Building the Kantorovich potential of seven electrons on 8 sites of a honeycomb lattice

A finite lattice model has seven electrons, at most two per site. Along two unit vectors at 60°, the sites are A (1,0), B (2,0), C (0,1), D (2,1), E (3,1), F (0,2), G (1,2), H (1,3):

   A B
  C   D E
   F G
      H

The gate-screened pair energy 200(1/r − 1/√(r² + 9)) is rounded to w = 137, 58, 45, 26, 20 at squared distances r² = 1, 3, 4, 7, 9. A pair on one site has w = 210. The mean occupations are ρ = A 1.1, B 1, C 0.65, D 1.15, E 1.2, F 0.35, G 1.15, H 0.4. A plan is a mixture of configurations (lists of occupied sites) with these means, and V is the least mean repulsion of any plan. No quantum state with these occupations has less.

The pair energies are
    A   B   C   D   E   F   G   H
A 210 137 137  58  26  58  45  20
B     210  58 137  58  45  58  26
C         210  45  20 137  58  26
D             210 137  58 137  58
E                 210  26  58  45
F                     210 137  58
G                         210 137
H                             210

Given any potential u on the sites, call a configuration's repulsion minus its sum of u its net energy. If c is the lowest of the 1016 net energies, averaging gives V ≥ c + Σ u_i ρ_i. Start from the potential of ρ less the one unit of charge nearest the site (its own first), rounded: u = A 425, B 508, C 362, D 627, E 393, F 387, G 507, H 281. The lowest is AADDEFH, with c = 1495 − 425 − 425 − 627 − 627 − 393 − 387 − 281 = −1670, so V ≥ −1670 + 3234.35 = 1564.35.

If every lowest configuration has at most k electrons in a set S, but ρ(S) > k, raising u on S by δ gains δ(ρ(S) − k), until a fuller configuration ties. Each step scans many sets for an S with a large gain. It lists the configurations that are lowest, then one that ties with them soonest and its present net energy.
1. S = ABG has ρ = 3.25 but gets 2 from AADDEFH. ABCDEGG has 4 there, at 1735 − 425 − 508 − 362 − 627 − 393 − 507 − 507 = −1594, so δ = 76/2 = 38. Now u = (463, 546, 362, 627, 393, 387, 545, 281), c = −1746, V ≥ 1611.85.
2. S = ABCDE has ρ = 5.1 but gets 5 from AADDEFH, ABCDEGG. ABCDDEG has 6 there, at 1893 − 463 − 546 − 362 − 627 − 627 − 393 − 545 = −1670, so δ = 76. Now u = (539, 622, 438, 703, 469, 387, 545, 281), c = −2126, V ≥ 1619.45.
3. S = BEF has ρ = 2.55 but gets 2 from AADDEFH, ABCDDEG, ABCDEGG. BBCEEGG has 4 there, at 1598 − 622 − 622 − 438 − 469 − 469 − 545 − 545 = −2112, so δ = 14/2 = 7. Now u = (539, 629, 438, 703, 476, 394, 545, 281), c = −2140, V ≥ 1623.3.
4. S = BDFGH has ρ = 4.05 but gets 4 from AADDEFH, ABCDDEG, ABCDEGG, BBCEEGG. ABDDEFH has 5 there, at 1605 − 539 − 629 − 703 − 703 − 476 − 394 − 281 = −2120, so δ = 20. Now u = (539, 649, 438, 723, 476, 414, 565, 301), c = −2220, V ≥ 1624.3.
5. S = ABCH has ρ = 3.15 but gets 3 from AADDEFH, ABCDDEG, ABCDEGG, ABDDEFH, BBCEEGG. ABBCEGG has 4 there, at 1663 − 539 − 649 − 649 − 438 − 476 − 565 − 565 = −2218, so δ = 2. Now u = (541, 651, 440, 723, 476, 414, 565, 303), c = −2226, V ≥ 1624.6.
6. S = CH has ρ = 1.05 but gets 1 from AADDEFH, ABBCEGG, ABCDDEG, ABCDEGG, ABDDEFH, BBCEEGG. ABCDDEH has 2 there, at 1633 − 541 − 651 − 440 − 723 − 723 − 476 − 303 = −2224, so δ = 2. Now u = (541, 651, 442, 723, 476, 414, 565, 305), c = −2228, V ≥ 1624.7.

The lowest configurations can now be mixed into ρ, and such a plan attains the bound:
probability | configuration | repulsion | sum of u
0.3 | AADDEFH | 1495 | 3723
0.25 | ABCDEGG | 1735 | 3963
0.2 | BBCEEGG | 1598 | 3826
0.1 | ABBCEGG | 1663 | 3891
0.05 | ABCDDEG | 1893 | 4121
0.05 | ABCDDEH | 1633 | 3861
0.05 | ABDDEFH | 1605 | 3833
Hence V = 0.3·1495 + 0.25·1735 + 0.2·1598 + 0.1·1663 + 0.05·1893 + 0.05·1633 + 0.05·1605 = 1624.7, which is 702.03 below the mean field, ½Σ_ij w_ij ρ_i ρ_j = 2326.73. Relative to that 702.03, the gap was 8.6% initially, 1.8% after step 1, 0.20% after step 3 and 0.014% after step 5.